Choosing operators to bound an ionization energy: 4 electrons in 4 orbitals of the cyclopentadienide ion

The cyclopentadienide ion (C₅H₅⁻, SMILES c1cc[cH-]c1, with its heavy atoms numbered from the left). Bond lengths in Å: C1–C2, C2–C3, C4–C5, C1–C5 1.39. We keep 4 electrons in 4 localized RHF/6-31G orbitals, and freeze the other 32. Filled in the mean field: 1 = π(C2–C3), 2 = π(C4–C5). Empty: 3 = π*(C1–C2–C3), 4 = π*(C1–C5–C4).

Let a_p and b_p remove an up and a down electron from orbital p, and E_pq = a_p†a_q + b_p†b_q. Then H = Σ h_pq E_pq + ½ Σ (pq|rs) (E_pq E_rs − δ_qr E_ps) is defined by these rounded integrals, with h_pq = h_qp and (pq|rs) = (qp|rs) = (rs|pq). Any others are set to zero. That can drop small repulsion integrals, apart from their mean field, which we add to h. With that and the rounding, this H is only a model of the active space. Energies are in millihartree.
h11 = −1061, h22 = −1061, h33 = −651, h44 = −651, h12 = −104, h13 = −58, h14 = 5, h23 = 5, h24 = −58, h34 = 96
(11|11) = 408, (11|22) = 283, (11|33) = 387, (11|44) = 285, (22|22) = 408, (22|33) = 285, (22|44) = 387, (33|33) = 416, (33|44) = 305, (44|44) = 416
(12|12) = 32, (13|13) = 88, (14|14) = 38, (23|23) = 38, (24|24) = 88, (34|34) = 55
(11|12) = 18, (11|13) = 28, (11|14) = −50, (11|23) = 40, (11|24) = 11, (11|34) = −32, (22|12) = 18, (22|13) = 11, (22|14) = 40, (22|23) = −50, (22|24) = 28, (22|34) = −32, (33|12) = 2, (33|13) = −9, (33|14) = −40, (33|23) = 40, (33|24) = 9, (44|12) = 2, (44|13) = 9, (44|14) = 40, (44|23) = −40, (44|24) = −10
(12|13) = 36, (12|14) = −8, (12|23) = −8, (12|24) = 36, (12|34) = −32, (13|14) = −16, (13|23) = −6, (13|34) = −40, (14|23) = −30, (14|24) = −6, (14|34) = 9, (23|24) = −16, (23|34) = 9, (24|34) = −40

Let E₁ be the lowest energy of this finite-basis H for 4 electrons with total spin 0 (sector 1), and E₂ that for 3 electrons with total spin 1/2 (sector 2), in the same orbitals. To bound E₂ − E₁ we need both energies from both sides. ⟨H⟩ is linear in the moments γ_pq = ⟨E_pq⟩ and Γ(pq|rs) = ⟨E_pq E_rs⟩ − δ_qr γ_ps, the spin-free one- and two-electron reduced density matrices (RDMs). As H is real, we can take the state to be real, with γ_pq = γ_qp and Γ(pq|rs) = Γ(rs|pq) = Γ(qp|sr). Minimizing ⟨H⟩ over all values of the moments that meet a chosen set of necessary conditions is a semidefinite program, and gives a lower bound (the variational 2-RDM method, or bootstrap).

Our operators are the excitations E_pq, the triplet excitations M_pq = √6 b_p†a_q, the singlet pairs S_pq = b_q a_p + b_p a_q, the triplet pairs T_pq = √6 a_q a_p, the hole pairs S† and T†, and c_p = √2 a_p and c†. The square roots only clear fractions. Averaging a state over all directions of its spin leaves γ and Γ unchanged, so we always do so, for trial states too. Then γ and Γ determine the averages of our operators' products. Normal ordering gives
⟨M_pq†M_rs⟩ = 3δ_pr γ_qs − Γ(qp|rs) − 2Γ(qs|rp)
⟨S_pq†S_rs⟩ = Γ(pr|qs) + Γ(ps|qr)
For holes, add 2δ_pq w_rs + 2δ_rs w_pq − δ_ps w_rq − δ_rq w_ps to each Γ(pq|rs), where w = δ − γ.

The N-representability conditions that we impose are:
- Sum rules, two for the number of electrons and one for the total spin: in sector 1, Σ γ_pp = 4, Σ_r Γ(pq|rr) = 3γ_pq and Σ_r Γ(pr|rq) = 0, and in sector 2, Σ γ_pp = 3, Σ_r Γ(pq|rr) = 2γ_pq and Σ Γ(pq|qp) = 0.
- Box bounds: 0 ≤ γ_pp ≤ 2, 0 ≤ Γ(pp|qq) ≤ 4, and any other γ is within ±1 and Γ within ±2.
- ⟨A†A⟩ ≥ 0 for each single operator A above.
- The square O†O has ⟨O†O⟩ ≥ 0 for every real combination O of the operators in a chosen basis, so that their moment matrix ⟨A†B⟩ is positive semidefinite. It has a block for each type of operator, and the constant 1 counts as type E. Complete blocks give the P (S, T), Q (S†, T†) and G (E, M) conditions.

This H is small enough to diagonalize, so we do that first. To make a trial state for each sector, we take the main kets of its exact lowest state, and optimize and round their amplitudes. Each trial state, which we don't normalize, gives an upper bound. In its kets, pq creates the singlet pair a_p†b_q† + a_q†b_p†, pp creates a_p†b_p†, and a lone p creates a_p†.
ψ₁ = 500|11 22⟩ − 55|11 44⟩ − 55|22 33⟩ + 21|14 23⟩ − 13|11 33⟩ − 13|22 44⟩ + 9|11 34⟩ + 9|22 34⟩ + 7|33 44⟩ − 6|12 33⟩ − 6|12 44⟩ + 4|13 24⟩
Its energy is U₁ ≈ −2387.403, and its correlation energy, counted from its first ket, is 27. The orbitals hold 1.97, 1.97, 0.03 and 0.03 electrons.

ψ₂ = 100|11 2⟩ − 100|22 1⟩ + 12|12 3⟩ − 12|12 4⟩ − 9|33 2⟩ + 9|44 1⟩ + 6|14 3⟩ − 6|23 4⟩ + 4|13 2⟩ − 4|24 1⟩ + 4|33 1⟩ − 4|44 2⟩ − 3|11 3⟩ − 3|11 4⟩ + 3|13 4⟩ + 3|22 3⟩ + 3|22 4⟩ − 3|24 3⟩
Its energy is U₂ ≈ −2332.239, and its correlation energy, counted from the determinant of its most occupied natural orbitals, is 22. The orbitals hold 1.47, 1.47, 0.03 and 0.03 electrons. We also solve each sector with complete blocks beforehand, and use those bounds and the exact energies to decide when to stop.

Each sector's gap is its U minus its lower bound, a gain is a rise of that bound, and the window on E₂ − E₁ is the sum of the two gaps. We use one basis for both sectors. We start with an empty basis. The bounds are then −7598 and −7659.

At each step we look for single operators or groups of up to three that would rule out either sector's minimizer, and shortlist them by cheap estimates that use the trial states. We try each candidate by solving both sectors again, and keep the one that narrows the window most per operator. Those that we show or work through are picked afterwards: the winner, the best for each sector alone, and a sample that favours the better ones. We give each with the lowest eigenvalue that its block would have at each sector's minimizer. It can gain only where that is negative. Choices are made before rounding, and ties or very near ties are broken arbitrarily. Gains, losses and computed bounds follow from the rounded gaps, so a very small gain or loss shows as zero. Moments, matrix entries, weights and other diagnostics are each rounded from unrounded values, so they can disagree in the last digits, or show as zero when small. Numbers are computed in floating point unless they are called proved. Proved bounds are rounded outwards, and their differences come from the printed numbers. By the minimizer we mean the optimal moments, taken near their analytic centre if they aren't unique.

The dual solution is a certificate: it writes ⟨H⟩ as the bound plus nonnegative terms, such as weighted squares. A term's slack is its value in ψ, so the slacks add up to the gap and show where the bound, or ψ, falls short. In a tight certificate, an operator's square can therefore have a large weight only if the operator nearly annihilates ψ. A certificate's split into squares isn't unique, so squares that we quote in different places can come from different splits.

Step 1. The gaps are 5211 and 5327. We try 20 candidates, and show 8.
The minimizer in sector 1 has Γ(14|34) = −2 (0.00 in ψ₁; coefficient 18 in ⟨H⟩, counting every term with this moment) and Γ(33|34) = −2 (0.00 in ψ₁; coefficient 0 in ⟨H⟩). For A = M14, B = M33 and C = M43,
⟨A†A⟩ = 3γ44 − 2Γ(11|44) − Γ(14|41) = 0
⟨A†B⟩ = −2Γ(13|34) − Γ(14|33) = −6, ⟨B†B⟩ = 3γ33 − 3Γ(33|33) = 0
⟨A†C⟩ = −3Γ(14|34) = 6, ⟨B†C⟩ = −3Γ(33|34) = 6, ⟨C†C⟩ = 3γ33 − 2Γ(33|44) − Γ(34|43) = 0
So O = A + B − C has ⟨O†O⟩ = −36, against 0.1 in ψ₁.
add | eigenvalue in sector 1 | in sector 2 | gain in sector 1 | in sector 2
M12, M13 | −6.0 | −5.3 | 474 | 335
M14, M23, M24 | −11 | −13 | 332 | 432
M14, M33, M43 | −12 | −12 | 684 | 404
M21, M24 | −6.0 | −5.3 | 474 | 335
M23, M44 | −6.0 | −6.0 | 456 | 240
S13, S33, S34 | −8.0 | −8.0 | 674 | 518
S24, S34, S44 | −8.0 | −8.0 | 678 | 522
S12†, S24† | −4.0 | −3.8 | 502 | 276
We keep M12 and M13. Since M12 puts an electron into the nearly full π(C2–C3), it nearly annihilates ψ₁, and its square averages to only 0.085 there. The new certificate in sector 1 has M12 in the square of M12 − 0.98 M13, with weight 43.

Step 2. The gaps are 4737 and 4992. We try 21 candidates, and show 5.
The minimizer in sector 2 has Γ(12|44) = 2 (0.00 in ψ₂; coefficient 4 in ⟨H⟩) and Γ(12|34) = 2 (0.01 in ψ₂; coefficient −64 in ⟨H⟩). For A = M23, B = M24 and C = M14,
⟨A†A⟩ = 3γ33 − 2Γ(22|33) − Γ(23|32) = 0
⟨A†B⟩ = 3γ34 − 2Γ(22|34) − Γ(23|42) = −7, ⟨B†B⟩ = 3γ44 − 2Γ(22|44) − Γ(24|42) = 0
⟨A†C⟩ = −2Γ(12|34) − Γ(14|32) = −6, ⟨B†C⟩ = −2Γ(12|44) − Γ(14|42) = −6, ⟨C†C⟩ = 3γ44 − 2Γ(11|44) − Γ(14|41) = 0
So O = A + B + 0.9C has ⟨O†O⟩ = −36, against less than 0.1 in ψ₂.
add | eigenvalue 1 | eigenvalue 2 | gain 1 | gain 2
M14, M22, M24 | −14 | −16 | 1053 | 805
M14, M23, M24 | −16 | −18 | 964 | 1035
M32 | −4.8 | −3.6 | 53 | 22
M33 | −6.7 | −7.2 | 132 | 105
M44 | −3.6 | −5.4 | 34 | 54
We keep M14, M23 and M24. Since M24 takes an electron from the nearly empty π*(C1–C5–C4), it nearly annihilates ψ₂, and its square averages to only 0.061 there. The new certificate in sector 2 has M24 in the square of M24 + 0.16 M13 + 0.16 M23 − 0.12 M12 + …, with weight 102, and its cross terms with M24 supply all of the coefficient 72 of Γ(12|42) in ⟨H⟩.

Step 3. The gaps are 3773 and 3957. We try 17 candidates, and show 5.
Sector 1. Terms with most slack, taking at most one from each block: 179(2 + Γ(23|33)) has 358; 92(2 − Γ(11|14)) has 183; 88(2 + Γ(14|44)) has 177.
Sector 1. The off-diagonal moments that lower the minimizer's energy most, relative to ψ₁, are γ12 = 1 (0.00 in ψ₁; coefficient −208 in ⟨H⟩), Γ(11|14) = 2 (0.00 in ψ₁; coefficient −100 in ⟨H⟩), Γ(22|23) = 2 (0.00 in ψ₁; coefficient −100 in ⟨H⟩) and Γ(13|34) = 2 (0.00 in ψ₁; coefficient −80 in ⟨H⟩).
The minimizer in sector 1 has Γ(12|12) = −2 (0.01 in ψ₁; coefficient 32 in ⟨H⟩), γ11 = 2, γ22 = 2, Γ(11|22) = 4 and Γ(12|21) = −2. For O = M12 − M21,
⟨O†O⟩ = [3γ22 − 2Γ(11|22) − Γ(12|21)] + [3γ11 − 2Γ(11|22) − Γ(12|21)] + 6Γ(12|12) = 0.00 + 0.00 − 12.00 = −12.00, against 0.2 in ψ₁.
add | eigenvalue 1 | eigenvalue 2 | gain 1 | gain 2
M21 | −12 | −11 | 730 | 564
M21, M43 | −18 | −17 | 1090 | 888
M22 | −14 | −15 | 718 | 430
M33 | −11 | −11 | 966 | 656
M42 | −10 | −10 | 518 | 399
We keep M33, which flips the spin in π*(C1–C2–C3).

Step 4. The gaps are 2807 and 3301. We try 17 candidates, and show 7.
Sector 1. Terms with most slack: 169(2 − Γ(11|14)) has 337; 83(2 + Γ(14|22)) has 167.
Sector 2. Off the diagonal, the energy is lowered most by Γ(11|14) = 2 (0.08 in ψ₂; coefficient −100 in ⟨H⟩), Γ(22|23) = 2 (0.08 in ψ₂; coefficient −100 in ⟨H⟩), Γ(13|13) = −2 (−0.09 in ψ₂; coefficient 88 in ⟨H⟩) and Γ(24|24) = −2 (−0.09 in ψ₂; coefficient 88 in ⟨H⟩).
The minimizer in sector 2 has Γ(34|34) = −2 (0.01 in ψ₂; coefficient 55 in ⟨H⟩) and Γ(14|32) = 2 (−0.01 in ψ₂; coefficient −60 in ⟨H⟩). For A = M34, B = M43 and C = M21,
⟨A†A⟩ = 3γ44 − 2Γ(33|44) − Γ(34|43) = 0
⟨A†B⟩ = −3Γ(34|34) = 6, ⟨B†B⟩ = 3γ33 − 2Γ(33|44) − Γ(34|43) = 0.28
⟨A†C⟩ = −Γ(12|34) − 2Γ(14|32) = −3.09, ⟨B†C⟩ = −Γ(12|43) − 2Γ(13|42) = 3.13, ⟨C†C⟩ = 3γ11 − 2Γ(11|22) − Γ(12|21) = 0
So O = A − B + 0.8C has ⟨O†O⟩ = −22, against 1.1 in ψ₂.
add | eigenvalue 1 | eigenvalue 2 | gain 1 | gain 2
M11 | −10 | −11 | 400 | 482
M21, M34, M43 | −18 | −19 | 1198 | 1189
M31 | −10 | −11 | 403 | 427
M34, M43 | −15 | −14 | 742 | 716
M42 | −8.9 | −10 | 387 | 408
S12, S24 | −0.41 | −3.5 | 69 | 279
S12†, S24† | −1.0 | −3.9 | 125 | 264
We keep M11, which flips the spin in π(C2–C3). The new certificate in sector 2 has M11 in the square of M14 + 0.51 M11 + 0.35 M33 − 0.19 M13 + …, with weight 59, and its cross terms with M11 supply 34 of the coefficient 56 of Γ(11|13) in ⟨H⟩.

Step 5. The gaps are 2407 and 2819. We try 17 candidates, and show 9.
The minimizer in sector 2 has Γ(13|23) = 2 (−0.06 in ψ₂; coefficient −12 in ⟨H⟩) and Γ(13|14) = 2 (0.04 in ψ₂; coefficient −32 in ⟨H⟩). For A = M31, B = M14 and C = M23,
⟨A†A⟩ = 3γ11 − 2Γ(11|33) − Γ(13|31) = 3.36
⟨A†B⟩ = −3Γ(13|14) = −6, ⟨B†B⟩ = 3γ44 − 2Γ(11|44) − Γ(14|41) = 0.36
⟨A†C⟩ = −3Γ(13|23) = −6, ⟨B†C⟩ = −2Γ(12|34) − Γ(14|32) = −0.30, ⟨C†C⟩ = 3γ33 − 2Γ(22|33) − Γ(23|32) = 0.36
So O = A + 0.9B + 0.9C has ⟨O†O⟩ = −18, against 4.5 in ψ₂.
add | eigenvalue 1 | eigenvalue 2 | gain 1 | gain 2
M21 | −14 | −13 | 568 | 382
M22 | −11 | −13 | 558 | 319
M31 | −10 | −11 | 411 | 408
M34 | −11 | −9.3 | 384 | 272
M42 | −10 | −9.3 | 423 | 264
M43 | −9.5 | −9.5 | 422 | 399
S11, S33, S44 | −6.9 | −7.8 | 344 | 356
S12†, S24† | −5.0 | −3.2 | 180 | 134
T13, T24, T34 | −4.2 | −6.3 | 226 | 287
We keep M21, which moves an electron from π(C2–C3) to π(C4–C5) and flips its spin. The new certificate in sector 1 has M21 in the square of M21 + 0.5 M11 − 0.33 M13 − 0.33 M24 + …, with weight 36, and its cross terms with M21 supply all of the coefficient 72 of Γ(12|13) in ⟨H⟩.

Step 6. The gaps are 1839 and 2437. We try 16 candidates, and show 6.
Sector 2. Terms with most slack: 120(2 + Γ(14|44)) has 240; 88(2 + Γ(13|13)) has 168.
Sector 2. Off the diagonal, the energy is lowered most by Γ(22|23) = 2 (0.08 in ψ₂; coefficient −100 in ⟨H⟩), Γ(13|13) = −2 (−0.09 in ψ₂; coefficient 88 in ⟨H⟩) and Γ(24|24) = −2 (−0.09 in ψ₂; coefficient 88 in ⟨H⟩).
The minimizer in sector 2 has Γ(14|44) = −2 (0.00 in ψ₂; coefficient 80 in ⟨H⟩), Γ(11|44) = 0, Γ(14|41) = 0 and Γ(44|44) = 0. For O = S14 + S44,
⟨O†O⟩ = [Γ(11|44) + Γ(14|41)] + 2Γ(44|44) + 4Γ(14|44) = 0.00 + 0.00 − 8.00 = −8.00, against 0.03 in ψ₂.
add | eigenvalue 1 | eigenvalue 2 | gain 1 | gain 2
E13, E24, E34 | −4.0 | −4.0 | 332 | 355
E24, E42, E43 | −4.1 | −3.1 | 370 | 353
M34, M42, M43 | −13 | −15 | 1111 | 1064
M43 | −10 | −10 | 412 | 389
M44 | −9.5 | −10 | 440 | 423
S14, S44 | −2.0 | −4.0 | 96 | 237
We keep M44, which flips the spin in π*(C1–C5–C4).

Step 7. The gaps are 1399 and 2014. We try 13 candidates, and show 9.
Sector 1. Off the diagonal, the energy is lowered most by Γ(13|43) = 2 (0.00 in ψ₁; coefficient −80 in ⟨H⟩), Γ(24|34) = 2 (0.00 in ψ₁; coefficient −80 in ⟨H⟩) and Γ(13|13) = −2 (−0.22 in ψ₁; coefficient 88 in ⟨H⟩).
The minimizer in sector 2 has Γ(13|23) = 2 (−0.06 in ψ₂; coefficient −12 in ⟨H⟩) and Γ(23|24) = 2 (0.04 in ψ₂; coefficient −32 in ⟨H⟩). For A = M32, B = M13 and C = M24,
⟨A†A⟩ = 3γ22 − 2Γ(22|33) − Γ(23|32) = 5.00
⟨A†B⟩ = −3Γ(13|23) = −6, ⟨B†B⟩ = 3γ33 − 2Γ(11|33) − Γ(13|31) = 0.25
⟨A†C⟩ = −3Γ(23|24) = −6, ⟨B†C⟩ = −2Γ(12|43) − Γ(13|42) = −0.13, ⟨C†C⟩ = 3γ44 − 2Γ(22|44) − Γ(24|42) = 0.35
So O = A + 0.9B + 0.9C has ⟨O†O⟩ = −16, against 4.6 in ψ₂.
add | eigenvalue 1 | eigenvalue 2 | gain 1 | gain 2
M22 | 0 | −15 | 0 | 459
M31 | −8.9 | −11 | 262 | 400
M31, M34, M43 | −17 | −18 | 893 | 1178
M32 | −8.4 | −8.9 | 160 | 193
M34, M42, M43 | −17 | −18 | 893 | 1099
M41 | −8.8 | −10 | 160 | 232
M42 | −8.9 | −10 | 262 | 332
M43 | −9.5 | −10 | 316 | 388
S22†, S23†, S44† | −4.0 | −8.1 | 304 | 404
We keep M43, which moves an electron from π*(C1–C2–C3) to π*(C1–C5–C4) and flips its spin.

Step 8. The gaps are 1083 and 1626. We try 13 candidates, and show 8.
Sector 2. Off the diagonal, the energy is lowered most by Γ(22|23) = 2 (0.08 in ψ₂; coefficient −100 in ⟨H⟩), Γ(13|13) = −2 (−0.09 in ψ₂; coefficient 88 in ⟨H⟩), Γ(24|24) = −2 (−0.09 in ψ₂; coefficient 88 in ⟨H⟩) and Γ(11|23) = −2 (0.05 in ψ₂; coefficient 80 in ⟨H⟩).
The minimizer in sector 2 has Γ(13|23) = 2 (−0.06 in ψ₂; coefficient −12 in ⟨H⟩) and Γ(13|14) = 2 (0.04 in ψ₂; coefficient −32 in ⟨H⟩). For A = M31, B = M14 and C = M23,
⟨A†A⟩ = 3γ11 − 2Γ(11|33) − Γ(13|31) = 2.50
⟨A†B⟩ = −3Γ(13|14) = −6, ⟨B†B⟩ = 3γ44 − 2Γ(11|44) − Γ(14|41) = 0.43
⟨A†C⟩ = −3Γ(13|23) = −6, ⟨B†C⟩ = −2Γ(12|34) − Γ(14|32) = −0.64, ⟨C†C⟩ = 3γ33 − 2Γ(22|33) − Γ(23|32) = 0.95
So O = A + 0.8B + 0.8C has ⟨O†O⟩ = −17, against 4.5 in ψ₂.
add | eigenvalue 1 | eigenvalue 2 | gain 1 | gain 2
E13, E31, E34 | −2.9 | −2.3 | 277 | 249
E13, E34, E43 | −2.8 | −2.6 | 270 | 237
M22 | 0 | −13 | 0 | 433
M31 | −10 | −12 | 406 | 557
M31, M32, M34 | −18 | −17 | 753 | 1025
M31, M34 | −16 | −14 | 577 | 790
M34 | −10 | −11 | 306 | 358
S14, S33 | −4.0 | −3.9 | 160 | 156
We keep M31, which moves an electron from π(C2–C3) to π*(C1–C2–C3) and flips its spin.

Step 9. The gaps are 677 and 1069. We try 11 candidates, and show 5.
Sector 2. Terms with most slack: 88(2 + Γ(24|24)) has 168; 60(2 − Γ(22|23)) has 115; 55(2 + Γ(34|34)) has 110.
The minimizer in sector 2 has Γ(14|24) = 2 (−0.06 in ψ₂; coefficient −12 in ⟨H⟩) and Γ(23|24) = 2 (0.04 in ψ₂; coefficient −32 in ⟨H⟩). For A = M42, B = M14 and C = M23,
⟨A†A⟩ = 3γ22 − 2Γ(22|44) − Γ(24|42) = 3.24
⟨A†B⟩ = −3Γ(14|24) = −6, ⟨B†B⟩ = 3γ44 − 2Γ(11|44) − Γ(14|41) = 0.42
⟨A†C⟩ = −3Γ(23|24) = −6, ⟨B†C⟩ = −2Γ(12|34) − Γ(14|32) = −0.42, ⟨C†C⟩ = 3γ33 − 2Γ(22|33) − Γ(23|32) = 0.51
So O = A + 0.9B + 0.8C has ⟨O†O⟩ = −17, against 4.6 in ψ₂.
add | eigenvalue 1 | eigenvalue 2 | gain 1 | gain 2
M22 | 0 | −11 | 0 | 314
M32 | −8.6 | −10 | 217 | 243
M34 | −8.9 | −9.2 | 171 | 233
M42 | −8.5 | −10 | 233 | 305
S22, S44 | −2.6 | −3.4 | 137 | 150
We keep M42, which moves an electron from π(C4–C5) to π*(C1–C5–C4) and flips its spin. The new certificate in sector 2 has M42 in the square of M42 − 0.99 M24 + 0.73 M11 − 0.69 M12 + …, with weight 15, and its cross terms with M42 supply all of the coefficient 88 of Γ(24|24) in ⟨H⟩.

Step 10. The gaps are 444 and 764. We try 10 candidates, and show 8.
The minimizer in sector 2 has Γ(23|43) = −2 (0.00 in ψ₂; coefficient 18 in ⟨H⟩), γ22 = 1.13, γ33 = 0.39, Γ(22|33) = 0.29, Γ(23|32) = −0.22, Γ(33|44) = 0.40 and Γ(34|43) = 0.25. For O = M43 − 0.8 M32,
⟨O†O⟩ = [3γ33 − 2Γ(33|44) − Γ(34|43)] + 0.64[3γ22 − 2Γ(22|33) − Γ(23|32)] + 4.8Γ(23|43) = 0.12 + 1.94 − 9.60 = −7.54, against 2.9 in ψ₂.
add | eigenvalue 1 | eigenvalue 2 | gain 1 | gain 2
M22 | 0 | −11 | 0 | 264
M32 | −7.2 | −7.7 | 159 | 179
M34 | −8.5 | −8.6 | 170 | 191
S22, S24, S33 | −5.4 | −6.7 | 104 | 133
S22, S33 | −2.7 | −3.0 | 56 | 69
S22, S33, S44 | −5.5 | −5.8 | 185 | 204
S24, S33 | −3.8 | −4.0 | 36 | 36
S33, S44 | −3.7 | −4.0 | 100 | 110
We keep M34, which moves an electron from π*(C1–C5–C4) to π*(C1–C2–C3) and flips its spin. The new certificate in sector 2 has M34 in the square of M34 − 0.78 M13 − 0.63 M33 − 0.56 M43 + …, with weight 16, and its cross terms with M34 supply all of the coefficient 55 of Γ(34|34) in ⟨H⟩.

Step 11. The gaps are 274.4 and 573. We try 9 candidates, and show 7.
Sector 1. Terms with most slack: 38(2 + Γ(14|14)) has 74; 38(2 + Γ(23|23)) has 74.
The minimizer in sector 2 has Γ(22|23) = 2 (0.08 in ψ₂; coefficient −100 in ⟨H⟩), γ22 = 0.95, γ23 = −0.08, γ33 = 0.60, Γ(22|22) = 0.95, Γ(22|33) = 0.63 and Γ(23|32) = −0.60. For O = M22 + 0.9 M23,
⟨O†O⟩ = [3γ22 − 3Γ(22|22)] + 0.81[3γ33 − 2Γ(22|33) − Γ(23|32)] + 1.8[3γ23 − 3Γ(22|23)] = 0.00 + 0.92 − 11.23 = −10.31, against 1.5 in ψ₂.
add | eigenvalue 1 | eigenvalue 2 | gain 1 | gain 2
M22 | 0 | −12 | 0.0 | 243
M32 | −4.7 | −5.3 | 126.3 | 131
M41 | −4.7 | −5.8 | 126.3 | 136
S11, S44 | −2.8 | −3.4 | 59.3 | 72
S22, S33 | −2.8 | −3.2 | 59.3 | 68
S11†, S44† | −2.8 | −2.3 | 59.3 | 43
S12†, S22†, S23† | −0.028 | −4.6 | 1.1 | 95
We keep M41, which moves an electron from π(C2–C3) to π*(C1–C5–C4) and flips its spin.

Step 12. The gaps are 148.1 and 437. We try 8 candidates, and show 4.
Sector 1. Terms with most slack: 38(2 + Γ(23|23)) has 74; the square of M24 + 0.94 M11 − 0.87 M13 + 0.76 M44 + … with weight 24 has 30.
The minimizer in sector 2 has Γ(22|23) = 2 (0.08 in ψ₂; coefficient −100 in ⟨H⟩) and Γ(12|22) = −1.63 (0.48 in ψ₂; coefficient 36 in ⟨H⟩). For A = S22†, B = S23† and C = S12†,
⟨A†A⟩ = 4 − 4γ22 + 2Γ(22|22) = 2.19
⟨A†B⟩ = −2γ23 + 2Γ(22|23) = 4.13, ⟨B†B⟩ = 2 − γ22 − γ33 + Γ(22|33) + Γ(23|32) = 0.52
⟨A†C⟩ = −2γ12 + 2Γ(12|22) = −3.41, ⟨B†C⟩ = −γ13 + Γ(12|23) + Γ(13|22) = 1.38, ⟨C†C⟩ = 2 − γ11 − γ22 + Γ(11|22) + Γ(12|21) = 0.30
So O = A − B + 0.9C has ⟨O†O⟩ = −14, against 0.4 in ψ₂.
add | eigenvalue 1 | eigenvalue 2 | gain 1 | gain 2
M22 | 0 | −14 | 0.0 | 231
M32 | −4.4 | −4.5 | 69.5 | 62
S22, S33 | −2.8 | −3.3 | 57.4 | 70
S12†, S22†, S23† | 0.0045 | −5.0 | 0.0 | 120
We keep M22, which flips the spin in π(C4–C5). The operator M22 + M12 puts an electron into the combination of orbitals φ2 + φ1 (where φ_p is orbital p), which already holds 1.95 electrons. So its square averages to only 0.12 in ψ₂, against 1.5 for M22 alone. The new certificate in sector 2 has M22 in the square of M23 + 0.75 M22 + 0.67 M12 − 0.64 M24 + …, with weight 20, and its cross terms with M22 supply −91 of the coefficient −100 of Γ(22|23) in ⟨H⟩.

Step 13. The gaps are 148.1 and 205.8. We try 6 candidates.
The minimizer in sector 2 has Γ(23|23) = −2 (−0.04 in ψ₂; coefficient 38 in ⟨H⟩), γ22 = 0.99, γ33 = 0.51, Γ(22|33) = 0.56 and Γ(23|32) = −0.41. For O = M23 − 0.9 M32,
⟨O†O⟩ = [3γ33 − 2Γ(22|33) − Γ(23|32)] + 0.81[3γ22 − 2Γ(22|33) − Γ(23|32)] + 5.4Γ(23|23) = 0.82 + 1.83 − 10.80 = −8.15, against 3.4 in ψ₂.
add | eigenvalue 1 | eigenvalue 2 | gain 1 | gain 2
E23, E32 | −1.4 | −1.7 | 54.9 | 56.0
E23, E32, E41 | −1.8 | −1.8 | 81.0 | 70.4
M32 | −4.4 | −4.6 | 69.5 | 67.3
S11, S33 | −0.48 | −1.0 | 6.6 | 32.9
S22, S33 | −2.8 | −3.8 | 57.4 | 73.7
S22†, S33† | −2.8 | −2.9 | 57.5 | 56.9
We keep M32, which moves an electron from π(C4–C5) to π*(C1–C2–C3) and flips its spin.

Step 14. The gaps are 78.6 and 138.5. We try 18 candidates, and show 8.
Sector 2. Terms with most slack: the square of M24 − M13 − 0.85 M21 + 0.85 M12 + … with weight 12 has 71.
The minimizer in sector 2 has Γ(13|13) = −0.65 (−0.09 in ψ₂; coefficient 88 in ⟨H⟩), Γ(11|11) = 0.11 (0.96 in ψ₂) and Γ(33|33) = 0. For O = S33 + 0.9 S11,
⟨O†O⟩ = 2Γ(33|33) + 1.62Γ(11|11) + 3.6Γ(13|13) = 0.00 + 0.18 − 2.34 = −2.16, against 1.3 in ψ₂.
add | eigenvalue 1 | eigenvalue 2 | gain 1 | gain 2
E14, E32 | −1.4 | −0.63 | 23.8 | 16.2
S11, S33 | −1.4 | −1.2 | 13.7 | 36.4
S11, S33, S44 | −1.5 | −1.4 | 18.2 | 52.1
S13, S24 | −0.29 | −0.33 | 16.5 | 23.7
S14, S23 | −0.29 | −0.46 | 16.1 | 26.9
S22, S33, S44 | −1.5 | −1.4 | 18.2 | 52.2
S22, S44 | −1.4 | −1.2 | 13.7 | 36.6
S24, S44 | −0.94 | −0.79 | 21.0 | 22.1
We keep S22 and S44.

With 18 operators added, the gaps are 64.9 and 101.9. We stop here to keep the program small. Complete blocks would leave 1.177 and 2.958. This is what each of the earlier choices is now worth:
operators | loss in sector 1 if removed | in sector 2
M12, M13 | 715 | 661
M14, M23, M24 | 914 | 957
M33 | 0.0 | 335
M11 | 0.0 | 223
M21 | 93.2 | 173.0
M44 | 0.0 | 339
M43 | 134.7 | 129.7
M31 | 159.9 | 167.1
M42 | 33.2 | 22.1
M34 | 132.2 | 134.1
M41 | 76.6 | 70.8
M22 | 0.0 | 224
M32 | 76.2 | 73.4

The sum-of-squares certificate for the conditions that we chose, rounded to rational numbers and verified in exact arithmetic, proves E₁ ≥ −2452.3. These are some of its main squares:
weight | operator | slack
90 | M13 + 0.28 M24 + 0.24 M22 + 0.22 M23 + … | 14
54 | M14 − 0.65 M44 − 0.63 M22 + 0.26 M24 + … | 7
50 | M24 − 0.46 M33 − 0.46 M22 − 0.24 M21 + … | 9
38 | S44 + 0.37 S22 | 10

The sum-of-squares certificate for the conditions that we chose, rounded to rational numbers and verified in exact arithmetic, proves E₂ ≥ −2434.2. These are some of its main squares:
weight | operator | slack
91 | M13 + 0.26 M24 + 0.22 M23 − 0.2 M12 + … | 17
56 | M23 − 0.35 M33 + 0.34 M44 + 0.22 M22 + … | 8
49 | M14 + 0.35 M33 + 0.33 M11 − 0.31 M44 + … | 9
47 | S44 + 0.55 S22 | 19
To see why M13 and M12 go together, note that M13|12 3⟩ = −M12|22 1⟩. These kets have amplitudes 12 and −100 in ψ₂, so they cancel in M13 − 0.12 M12. Its square averages to 0.040 in ψ₂, against 0.061 for M13 alone.

With the trial states, we have proved −2452.3 ≤ E₁ ≤ −2387.4 and −2434.2 ≤ E₂ ≤ −2332.2, and so −46.8 ≤ E₂ − E₁ ≤ 120.1. That doesn't decide which is lower. This holds for this rounded H, and is not a bound for the real molecule. Our earlier diagonalization gave E₂ − E₁ ≈ 55.1.